Delsarte–Yudin and Cohn–Woo three-point bounds for 14 particles on the sphere S² with the Riesz repulsion 1/r²

N = 14 classical particles lie on the unit sphere in ℝ³, and r is the chord between two. The energy E sums 1/r² over all 91 pairs, and E₀ is its minimum.

Bounds are rounded outwards (lower ones down, upper ones up) after allowing for numerical error, which can move even a round value. The percentages that pairs and triples leave or close come from the printed bounds.

With t = x·y = 1 − r²/2, a pair has f(t) = 1/(2 − 2t). The zonal polynomials of S² are P₁ = t, P₂ = (3t² − 1)/2, P₃ = (5t³ − 3t)/2, P₄ = (35t⁴ − 30t² + 3)/8, P₅ = (63t⁵ − 70t³ + 15t)/8, P₆ = (231t⁶ − 315t⁴ + 105t² − 5)/16, … By the addition theorem, each structure factor S_k = 1 + (1/7) Σ_pairs P_k(t) is a sum of squares. For h = Σ c_k P_k,
E = 98 c₀ − 7 h(1) + Σ_pairs (f − h) + 7 Σ_(k≥1) c_k S_k,
so E₀ ≥ 98 c₀ − 7 h(1) if h ≤ f and c₁, c₂, … ≥ 0.

Where should h touch f? The uniform moments are ⟨t^j⟩ = 0, 1/3, 0, 1/5, 0, 1/7, … If S₁ to S_m vanished, a particle's 13 partners would have Σ t^j = 14⟨t^j⟩ − 1 = −1, 11/3, −1, 9/5, −1, 1, … up to j = m. Rule m, the Gauss or Radau quadrature for these sums, puts w partners at each root t of a polynomial. As f's derivatives are nonnegative, its Hermite interpolant there is an h ≤ f. Each has c_k ≥ 0, and proves E₀ ≥ 7 Σ w f. The last column is the rule's own 1 + Σ w P_(m+1)(t), which no real configuration can make negative. All entries are calculated from the unrounded t and w.
m | polynomial | t (w) | f(t) | lower bound | S_(m+1)
1 | 13t + 1 | −1/13 (13) | 0.4643 | 42.2 | −5.4
2 | (t + 1)(9t − 2) | −1 (3.18), 2/9 (9.82) | 0.2500, 0.6429 | 49.74 | −5.2
3 | 15t² + 3t − 4 | −0.626 (6.21), 0.426 (6.79) | 0.3075, 0.8711 | 54.74 | −2.7
4 | (t + 1)(10t² − t − 2) | −1 (1.3), −2/5 (6.17), 1/2 (5.53) | 0.2500, 0.3571, 1.000 | 56.416 | −1.5
5 | 25t³ + 15t² − 9t − 3 | −0.857 (2.58), −0.267 (5.36), 0.524 (5.05) | 0.2693, 0.3945, 1.050 | 56.833 | 1.8
At m = 6, the rule has a root outside (−1, 1). Rule 5 has S₇ = 4.8, S₈ = −0.80, S₉ = −0.64, S₁₀ = 1.2, S₁₁ = 0.39. Imposing S_k ≥ 0 up to k = 20 gives 56.883.

For an explicit h of degree 5, round the nodes to −0.9, −0.9, −0.3, −0.3, 0.5, 0.5 (doubled where h is tangent). Calculated unrounded and shown to 5 decimals, f's divided differences are
order 0: 0.26316, 0.26316, 0.38462, 0.38462, 1, 1
order 1: 0.1385, 0.20243, 0.29586, 0.76923, 2
order 2: 0.10654, 0.15571, 0.59172, 1.53846
order 3: 0.08196, 0.31143, 1.18343
order 4: 0.16391, 0.62286
order 5: 0.32782
h = 0.26316 + 0.1385(t + 0.9) + 0.10654(t + 0.9)² + 0.08196(t + 0.9)²(t + 0.3) + 0.16391(t + 0.9)²(t + 0.3)² + 0.32782(t + 0.9)²(t + 0.3)²(t − 0.5)
= 0.49403 + 0.46482t + 0.49108t² + 0.73104t³ + 0.78677t⁴ + 0.32782t⁵
= 0.81507 + 1.04393 P₁ + 0.77697 P₂ + 0.43811 P₃ + 0.17983 P₄ + 0.04163 P₅.
Here f − h = (t + 0.9)²(t + 0.3)²(t − 0.5)² f⁽⁶⁾(ξ)/720 ≥ 0, h(1) = 3.2955 and E₀ ≥ 56.80.

Could real particles follow rule 5? Call its shells A, B, C. The polynomials ℓ_a = Σ ℓ_ak P_k that are 1 on shell a and 0 on the others are 0.2375 − 0.3154 P₁ + 0.8192 P₂, 0.2478 − 0.7133 P₁ − 1.4294 P₂, 0.5147 + 1.0288 P₁ + 0.6102 P₂. Sums of their products would be uniform averages, so a pair in shell c, at t, would carry 14 Σ ℓ_ak ℓ_bk P_k(t)/n_k − ℓ_a(1)δ_bc − ℓ_b(1)δ_ac triangles with the other sides a and b, where n_k = 1, 3, 5 counts harmonics. The table uses the unrounded t and ℓ, and takes each triangle on one of its sides.
ab on c | Gram determinant | count
AA on A | −2.459 | 0.038
AB on A | −0.932 | −0.151
AC on A | 0.027 | 1.696
BB on A | 0.001 | 2.263
BC on A | 0.16 | 3.252
CC on A | −0.754 | 0.104
BB on B | 0.747 | 1.768
BC on B | 0.657 | 1.507
CC on B | 0.233 | 1.979
CC on C | 0.464 | 1.898
The count is negative for AB on A. The count is positive, although a negative determinant forbids the triangle, for AA on A and CC on A.

For three distinct particles x, y, z let u = x·y, v = x·z, p = y·z − uv and q = (1 − u²)(1 − v²). The zonal polynomials of the azimuths about x become Q₀ = 1, Q₁ = p, Q₂ = 2p² − q, Q₃ = 4p³ − 3pq, Q₄ = 8p⁴ − 8p²q + q², Q₅ = 16p⁵ − 20p³q + 5pq², … Averaged over triples, M_k[i, j] = 12⟨u^i v^j Q_k⟩ + ⟨u^(i+j) (1 − u²)^k⟩ is positive semidefinite, by the same addition theorem, and the Gram determinant requires q ≥ p². A semidefinite program adds this up to total degree D, and interval arithmetic verifies its bound.
D | moments | nearest shells t (w) with w > 0.06, uncertified | lower bound | seconds
10 | 66 | …, −0.44 (2.8), −0.33 (0.3), −0.13 (2.8), 0.45 (0.7), 0.54 (4.3) | 56.923 | 0.4
12 | 101 | …, −0.48 (1.8), −0.21 (3.7), 0.24 (0.4), 0.5 (3.2), 0.59 (1.6) | 57.013 | 2.1
14 | 146 | …, −0.41 (2.2), −0.18 (3), 0.36 (0.8), 0.53 (3.9), 0.63 (0.5) | 57.0490 | 7.3
16 | 203 | …, −0.22 (3.5), 0.03 (0.3), 0.45 (2.3), 0.57 (2.7), 0.66 (0.1) | 57.0829 | 23

The best of 1000 numerical descents has, numerically, the point group D6d, 2 kinds of site (12 + 2) and the Delaunay coordinations 5 (×12), 6 (×2). Its pairs lie at t = −1 (×1), −0.893 (×12), −0.592 (×6), −0.452 (×12), −0.204 (×12), −0.194 (×12), 0.452 (×12), 0.485 (×12), 0.602 (×12), where f = 0.2500, 0.2641, 0.3141, 0.3444, 0.4152, 0.4189, 0.9122, 0.9709, 1.257 (at the unrounded t). Its verified energy gives 57.0829 ≤ E₀ ≤ 57.1213. Pairs alone leave 0.42% of the upper bound. Triples close 16.8% of that at D = 10, 54.6% at D = 12, 69.7% at D = 14 and 83.9% at D = 16, leaving 0.067%.

At D = 12 the gain over pairs (uncertified) falls to 94% without q ≥ p², 95% without M₀, under 1% without M₁, 40% without M₂, 54% without M₃ and 70% without M₄. It stays above 95% without M₅. These tests don't cover the other constraints. At D = 16, S₁ to S₉ are 0, 0.0036, 0.0013, 0.0081, 0.043, 2.5, 3.1, 0.11, 0.14 in the relaxed optimum (where 0 means under 10⁻⁴) and 0, 0.0075, 0, 0.018, 0, 2.5, 3.1, 0.0060, 0.12 in the trial. On the trial, the certificate's slack comes from M₁ (39%), penalized triangles (24%), M₃ (16%), M₄ (8%) and smaller terms (13%). No pair's slack can exceed the gap, so interval bounds on it show that a ground state has every r ≥ 0.57.